A moment bootstrap for the spinless t–V model on the checkerboard lattice at n = 1/6

Spinless fermions move on an infinite two-dimensional lattice with sites A and B in each cell. Each cell's bonds, with the far end's cell offset in brackets, are of two types:
  α (sides): A–B, A–B(1,0), B–A(0,1), A–B(1,−1), with t = 1, V = 0.5
  β (diagonals): A–A(1,0), B–B(0,1), with t = 0.5, V = 0.25
Each site has six bonds.

  H = Σ_bonds [−t T_ij + V n_i n_j],

with T_ij = c†_i c_j + h.c. and n_i = c†_i c_i. There are n = 1/6 fermions per site, or 1/3 per cell, and e is the ground-state energy per site. Which families of operators raise the lower bound on e most?

Bounds on e are rounded outwards (lower ones down, upper ones up). Gaps and percentages come from the rounded bounds.

For any operators O_a, the matrix ⟨O_a† O_b⟩ is positive semidefinite. The expectation values (moments) of a ground state averaged over the symmetries of H obey this. So the least energy of all symmetric moments that do, and that have the given density, is a lower bound, which a sum of squares certifies. Sites are named by position, so B10 is site B of cell (1,0). The equation of motion
  [c(A11), H] = −0.5 [c(A01) + c(A21)] − [c(B10) + c(B11) + c(B20) + c(B21)] + 0.25 [n(A01) + n(A21)] c(A11) + 0.5 [n(B10) + n(B11) + n(B20) + n(B21)] c(A11)
suggests which O to try.

Positive density matrices on single bonds, kept throughout, give e ≥ −0.83334. At that optimum the amplitudes g = ⟨c†_i c_j⟩ around a site have Σg² = 6 × 0.167² ≈ 0.167, above Pauli's limit ⟨n⟩(1 − ⟨n⟩) = 0.167 × 0.833 ≈ 0.139. Operators are taken from windows: those of radius 0 to 2, counted in bonds, around the sites A01 B01 B10 A11 B11 hold 5, 18 and 40 sites. Taking as O every c_i and c†_i in the largest window gives −0.62359. With windows of radius 0, 1 and 2 this bound is −0.83334, −0.64476 and −0.62359.

Upper bounds come from trial states. Uncorrelated sites, filled at random, have energy 5/144. A Hartree–Fock state with about equal densities on all sites gives e ≤ −0.58716. Separate strips holding 13/15 of the bonds, in matrix-product states of bond dimension 50, give e ≤ −0.54622. A gap is the distance from a lower bound to −0.58716, relative to the energy 5/144 + 0.58716 ≈ 0.62188 gained over the uncorrelated sites.

Each round now tries every remaining family and keeps the best. One-site operators fill the window of radius 2, and the others that of radius 1, which has 39 bonds. Here a pair i, j is a bond; a triple i, j, k is any three connected sites; l is two bonds from i; ñ_i = n_i − ½. Adjoints are included. The 7-site ρ is the density matrix of the sites A01 A02 B10 A11 B11 A12 B12. A ground state also has ⟨[H, O]⟩ = 0, which is tried for number-conserving O of low degree whose equation needs no new moments. Trials above a size limit were skipped. Each entry is the rise of the rounded lower bound, in percent of the distance 0.03643 from −0.62359 to the upper bound, and 0 stands for anything under 0.05.
family | new moments at first | round 1 | round 2
{n_i, c†_i c_j} | 224 | 0 | 0.2
c_i c_j | 65 | 0 | 0
ñ_i c_j | 350 | 34.5 | kept
c_i c_j c_k | 610 | 0 | 0
c†_i c_l | 436 | 0 | 0
ñ_i c_l | 1091 | 0 | not tried
7-site ρ | 487 | 5.4 | 1.3
⟨[H, O]⟩ = 0 | 0 | no equations | 0.1
Most of what 7-site ρ offered in round 1 is also supplied by ñ_i c_j.

In the ladder each row adds to those above it. The last columns are some uncertified means at one optimum. Sums and limits use their unrounded values.
added | moments | largest matrix | seconds for this solve alone | lower bound | gap | T_ij on α | n_i n_j on α | T_ij on β | n_i n_j on β | Σg² | Pauli's limit
bonds only | 5 | 2 | <0.1 | −0.83334 | 40% | 0.333 | 0.000 | 0.333 | 0.000 | 0.167 | 0.139
c_i | 37 | 40 | <0.1 | −0.62359 | 5.9% | 0.259 | 0.000 | 0.212 | 0.000 | 0.089 | 0.139
ñ_i c_j | 387 | 118 | 1 | −0.61101 | 3.8% | 0.258 | 0.007 | 0.211 | 0.014 | 0.089 | 0.139
7-site ρ | 813 | 118 | 3 | −0.61054 | 3.8% | 0.258 | 0.008 | 0.211 | 0.014 | 0.089 | 0.139

From the bound −0.61054 after round 2, leaving out c_i costs 0.04388; ñ_i c_j costs 0.01108; 7-site ρ costs 0.00047.

The gap 0.02338 of the best bound splits among the terms of H by the difference of their uncertified means:
term | coefficient per site | mean in the bound | in the best trial state | part of the gap
T_ij on α bonds | −2 | 0.25828 | 0.25153 | 0.0135
n_i n_j on α bonds | 1 | 0.00777 | 0.01196 | 0.0042
T_ij on β bonds | −0.5 | 0.21067 | 0.20097 | 0.0049
n_i n_j on β bonds | 0.25 | 0.01438 | 0.01768 | 0.0008

Result: −0.61054 ≤ e ≤ −0.58716, a gap of 3.8%.